Second-order bounds on the electric field gradient at O5 in OHCHCHCHO

C₃H₄O₂ is the planar all-trans zigzag OH–CH–CH–CH–O, numbered 1 to 5 in that order. Its chain bonds lie in the yz plane at ±30° to +y, with the even atoms towards +z, and all its angles are 120°, with the zigzag continued by the H on O1. It has O1–C2 = 1.34, C2–C3 = 1.35, C3–C4 = 1.46, C4–O5 = 1.22, O–H = 0.97 and C–H = 1.09 Å. Ĥ is the Coulomb Hamiltonian of 6 π electrons (32 more are frozen) in 5 orbitals: π₁² π₂² π₃² of Hartree–Fock (RHF) in cc-pVDZ, and the 2 virtual π combinations closest to the STO-3G space. Its rounded integrals define a finite-basis problem, not the continuum one. Energies are in Eh, with totals counted from E(RHF) = −265.640 Eh. The Fock levels are π₁ −0.605 (73% on O1), π₂ −0.520 (51% on O5), π₃ −0.355 (45% on C3), π₄ 0.186 (36% on C2) and π₅ 0.363. Percentages are uncertified weights of orbitals on atoms and, below, of vectors in excitations i → a of the RHF determinant (only the largest are listed).

ψ is the lowest of 50 ¹A′ states (in Cs), and A is the electric field gradient at O5, Σq(3x² − r²)/r⁵ over all other charges q, about that nucleus (in a.u.). Operators are projected on these states. Enclose ⟨A⟩ in ψ with a width quadratic in the error of the trial states φ: Ritz vectors in the Hartree–Fock determinant's Krylov spaces. A sharp floor under the second level may be used. Bounds are rounded outwards. Widths are taken from the printed bounds; other table entries, intermediate steps and diagnostics use unrounded values.

As exceptions, shares of the width and ratios quoted in the text come from the printed numbers. The bound s on the sine of φ's angle to ψ is rounded up.

The one-electron matrix of A has the rounded eigenvalues −3.999, 0.001, 0.003, 0.008, 0.016, and the nuclei and frozen electrons add 5.687. Filling the unrounded ones from either end with 3 pairs gives A₋ = −2.31 ≤ A ≤ A₊ = 5.74. The second ¹A′ level (79% π₃ → π₄), rounded down, is β = 0.303. A verified Cholesky factorization of Ĥ − β plus a rank-one term proves that only ψ lies below it (this step needs the whole matrix, and is not timed below). Let E and a be the means in φ, r = (Ĥ − E)φ, σ = ‖r‖ and f = (A − a)φ. By Temple and Eckart, the sine of φ's angle to ψ is at most s = σ/√(σ² + (β − E)²).

For x ⊥ φ, subtracting [Ĥ, |x⟩⟨φ| − |φ⟩⟨x|] from A leaves ⟨A⟩ unchanged since ψ is an eigenstate (the hypervirial theorem). In φ, the mean becomes a′ = a − 2⟨r, x⟩ and the spread ρ = ‖f − Kx‖, where K is Ĥ − E projected off φ. Splitting ψ along and across φ then puts ⟨A⟩ between a′ ∓ 2sρ + s²(A∓ − a′ ∓ 2σ‖x‖), and solving Kx ≈ f removes the term linear in s.

Krylov 6 has E = −0.0509 and σ = 0.005216, so s = 0.005216/√(0.005216² + 0.3539²) ≈ 0.0148. It has a = 1.72546, ‖f‖ = 2.292 and ⟨r, f⟩ = 0.00192. On f, K has mean 0.56943 and root mean square 0.59852, so the best multiple is x = (0.56943/0.59852²) f = 1.59 f, with ρ = 2.292×√(1 − (0.56943/0.59852)²) ≈ 0.706. With x minimizing ρ among m vectors f, Kf, …:
m | ms | ρ | ‖x‖ | a′ | 2sρ | lower | upper
0 | – | 2.29 | 0 | 1.72546 | 0.0675 | 1.65 | 1.80
1 | 0.7 | 0.706 | 3.64 | 1.71937 | 0.0208 | 1.697 | 1.742
2 | 2 | 0.227 | 4.33 | 1.72098 | 0.00668 | 1.713 | 1.729
4 | 3 | 0.0779 | 4.47 | 1.72258 | 0.00230 | 1.7193 | 1.7258
8 | 5 | 0.00324 | 4.51 | 1.72303 | 9.56×10⁻⁵ | 1.7220 | 1.7241
16 | 7 | 3.66×10⁻⁶ | 4.51 | 1.72303 | 1.08×10⁻⁷ | 1.7221 | 1.7240

At m = 8 the bounds are 1.72303 − 9.56×10⁻⁵ − 0.000217×(4.033 + 0.047) and 1.72303 + 9.56×10⁻⁵ + 0.000217×(4.017 + 0.047). The two terms in ρ are then 9.1% of the width, against 90% at m = 0. The last x is 42% π₂ → π₄, 25% π₃ → π₄ and 19% π₂ → π₅, and its largest contributions to a′ − a are 0.0061 (π₃ → π₄), −0.0058 (π₂ → π₅) and −0.0023 (π₃ → π₅).

Diagonalization gives 1.72304, from which these errors are counted. Each row uses the first m within 15% of its best width, and the last column divides its width by 0.263, the distance from RHF's 1.460 to the uncertified true 1.723 (A₋ or A₊ marks a bound no better than that):
φ | dimension | σ | s | error of a | of the last a′ | width at m = 0 | m used | lower | upper | relative width
RHF | 1 | 0.205 | 0.560 | −0.26 | 0.11 | 8.1 | 4 | −0.5 | 4.1 | 17
Krylov 2 | 2 | 0.0724 | 0.204 | −0.25 | 0.014 | 2.4 | 8 | 1.53 | 1.94 | 1.6
Krylov 4 | 4 | 0.0236 | 0.0667 | −0.081 | 0.00068 | 0.66 | 8 | 1.704 | 1.744 | 0.15
Krylov 6 | 6 | 0.00522 | 0.0148 | 0.0024 | −7.9×10⁻⁶ | 0.15 | 8 | 1.7220 | 1.7241 | 0.0080
Krylov 8 | 8 | 0.00132 | 0.00374 | 0.0018 | 9.1×10⁻⁷ | 0.036 | 16 | 1.72298 | 1.72310 | 0.00046

From Krylov 2 to Krylov 8, s falls 55-fold, the plain width 67-fold and the corrected one 3400-fold. The RHF value, 1.459931, is first excluded by Krylov 2, and Krylov 8 proves that correlation in this space raises ⟨A⟩ by 0.26304 to 0.26317 a.u. ⟨A⟩ is positive, as Krylov 2 is the first to prove. Of the uncertified shift, 0.263, changes of occupation (chiefly π₁ −0.007, π₂ −0.056, π₃ −0.067, π₄ +0.084 and π₅ +0.047) supply −0.007. The other 0.270 is off-diagonal, A_pq times the density matrix, with its largest terms from π₃–π₄ (2×0.745×0.0624 ≈ 0.093), π₂–π₄ (2×1.37×0.0330 ≈ 0.090) and π₂–π₅ (2×1.09×0.0247 ≈ 0.054).

Changing C2–C3 from 1.35 Å, with new orbitals, Krylov 8 gives:
C2–C3 | RHF | range | s | m | ρ | a′ | lower | upper
1.20 Å | 1.53 | [−2.32, 5.77] | 0.0027 | 16 | 1.3×10⁻⁶ | 1.770058 | 1.770029 | 1.770087
1.50 Å | 1.38 | [−2.3, 5.72] | 0.0054 | 16 | 4.5×10⁻⁶ | 1.67098 | 1.67087 | 1.67110
1.60 Å | 1.32 | [−2.3, 5.7] | 0.0068 | 16 | 8.0×10⁻⁶ | 1.62931 | 1.62912 | 1.62950

So ⟨A⟩ falls at each step from 1.20 Å to 1.60 Å.